Four electrons in a box with two barriers, in one dimension

Four electrons (ħ = m = 1) move in the continuum between hard walls at x = ±3, in the potential v(x) = 0.5χ[−1.5, −0.5] + 4χ[0.5, 1.5], where χ is 1 on its interval and 0 elsewhere. They have the softened Coulomb repulsion w(r) = 2/√(r² + 1). E is the lowest singlet, and E′ the lowest triplet.

Bounds, including those on w, one-electron levels and Onsager's cost, are rounded outwards (lower ones down, upper ones up). Tabulated gaps and the percentage recovered come from the printed numbers.

The lowest one-electron levels are:
orbital | free wavenumber | energy to first order in v | certified at least
1 | (1/6)π | 0.137 + 1.108 | 0.557
2 | (1/3)π | 0.548 + 1.060 | 1.318
3 | (1/2)π | 1.234 + 0.273 | 1.443
4 | (2/3)π | 2.193 + 0.905 | 3.064
Dropping w gives E ≥ 2 × 0.557 + 2 × 1.318 = 3.750, and w ≥ w(6) ≥ 0.328 for each of six pairs raises that to 5.718.

Onsager: w is positive definite, so the four electrons with countercharges 0.9, 1.3, 1 and 0.6 at −2, −1, 1.75 and 2.25 have energy ≥ 0, self-terms included. In place of their repulsion, v gains 0.9w(|x + 2|) + 1.3w(|x + 1|) + w(|x − 1.75|) + 0.6w(|x − 2.25|), at a cost of ½(4 + 0.9² + 1.3² + 1² + 0.6²)w(0) + 0.6w(0.5) + 1.17w(1) + 1.3w(2.75) + 0.78w(3.25) + 0.9w(3.75) + 0.54w(4.25) ≤ 12.647. The new levels give E ≥ 2 × 5.058 + 2 × 5.548 − 12.647 = 8.565, recovering 82% of w's effect (about 5.87).

A preliminary trial state gives E ≤ 9.62. Bazley's inequality w ≥ P[P(w + c)⁻¹P]⁻¹P − c holds for any projection P and shift c > 0. If P keeps the orbital products with energy under the cutoff 9.62 + 6c, all others stay at or above 9.62, and a finite matrix gives the bound. Projected singly, the pairs in the orbitals (1,1,2,2), even or odd under exchange, would trade means for harmonic means:
pair | number | ⟨w⟩ | 1/⟨1/(w + 0.1)⟩ − 0.1
(1,1) even | 1 | 1.530 | 1.426
(1,2) odd | 3 | 1.138 − 0.191 ≈ 0.947 | 0.839
(1,2) even | 1 | 1.138 + 0.191 ≈ 1.329 | 1.065
(2,2) even | 1 | 1.126 | 0.896
First order is about 3.750 + 1.530 + 3 × 0.947 + 1.329 + 1.126 ≈ 10.576. The cutoff 10.22 keeps 44 singlets and gives 9.603. The best trial state's main configurations in the first eight orbitals have these uncertified weights.
orbitals | energy | in that matrix's lowest state | in the best trial state
(1,1,2,3) | 2 × 0.557 + 1.318 + 1.443 = 3.875 | 0.4639 | 0.4631
(1,1,2,2) | 2 × 0.557 + 2 × 1.318 = 3.750 | 0.3673 | 0.3760
(1,1,3,3) | 2 × 0.557 + 2 × 1.443 = 4.000 | 0.0674 | 0.0607
(1,2,2,3) | 0.557 + 2 × 1.318 + 1.443 = 4.636 | 0.0533 | 0.0526
(1,2,3,3) | 0.557 + 1.318 + 2 × 1.443 = 4.761 | 0.0288 | 0.0273
(2,2,3,3) | 2 × 1.318 + 2 × 1.443 = 5.522 | 0.0056 | 0.0058
(1,2,3,4) | 0.557 + 1.318 + 1.443 + 3.064 = 6.382 | 0.0043 | 0.0044
all others | – | 0.0094 | 0.0101

Rayleigh–Ritz gives upper bounds, and gaps are relative to w's effect, 5.87.
c | cutoff | states | lower | upper | gap | time
0.1 | 10.22 | 44 | 9.603 | 9.623 | 0.34% | 60 ms
0.7 | 13.82 | 108 | 9.6155 | 9.6193 | 0.065% | 80 ms
2 | 21.62 | 348 | 9.61821 | 9.61872 | 0.0087% | 0.17 s
5 | 39.62 | 1468 | 9.61836 | 9.61868 | 0.0055% | 1.8 s
At the fixed cutoff 21.62, c = 0.1 gives 9.61794, c = 1 gives 9.61812, c = 2 gives 9.61821 and c = 2.2 gives only the omitted states' 21.62 − 6 × 2.2 = 8.42. Altogether 9.61836 ≤ E ≤ 9.61868. Even without w, the enclosures of the orbital energies would leave a gap of 0.00027.

The same method encloses the other states.
state | bound without w | main orbitals and weight | lower | upper | minus E
lowest triplet | 3.875 | (1,1,2,3), 93% | 9.80669 | 9.80697 | [0.18801, 0.18861]
lowest quintet | 6.382 | (1,2,3,4), 98% | 11.95729 | 11.95765 | [2.33861, 2.33929]
The ratio of the quintet's excitation energy to the triplet's lies in [12.399, 12.443].

Other repulsions give:
w | E | E′ − E
0.2/√(r² + 1) | [4.39021, 4.39052] | [0.09279, 0.09336]
0.5/√(r² + 1) | [5.29001, 5.29034] | [0.09534, 0.09594]
1/√(r² + 1) | [6.75535, 6.75569] | [0.11967, 0.12029]
3/√(r² + 1) | [12.42601, 12.42654] | [0.25587, 0.25678]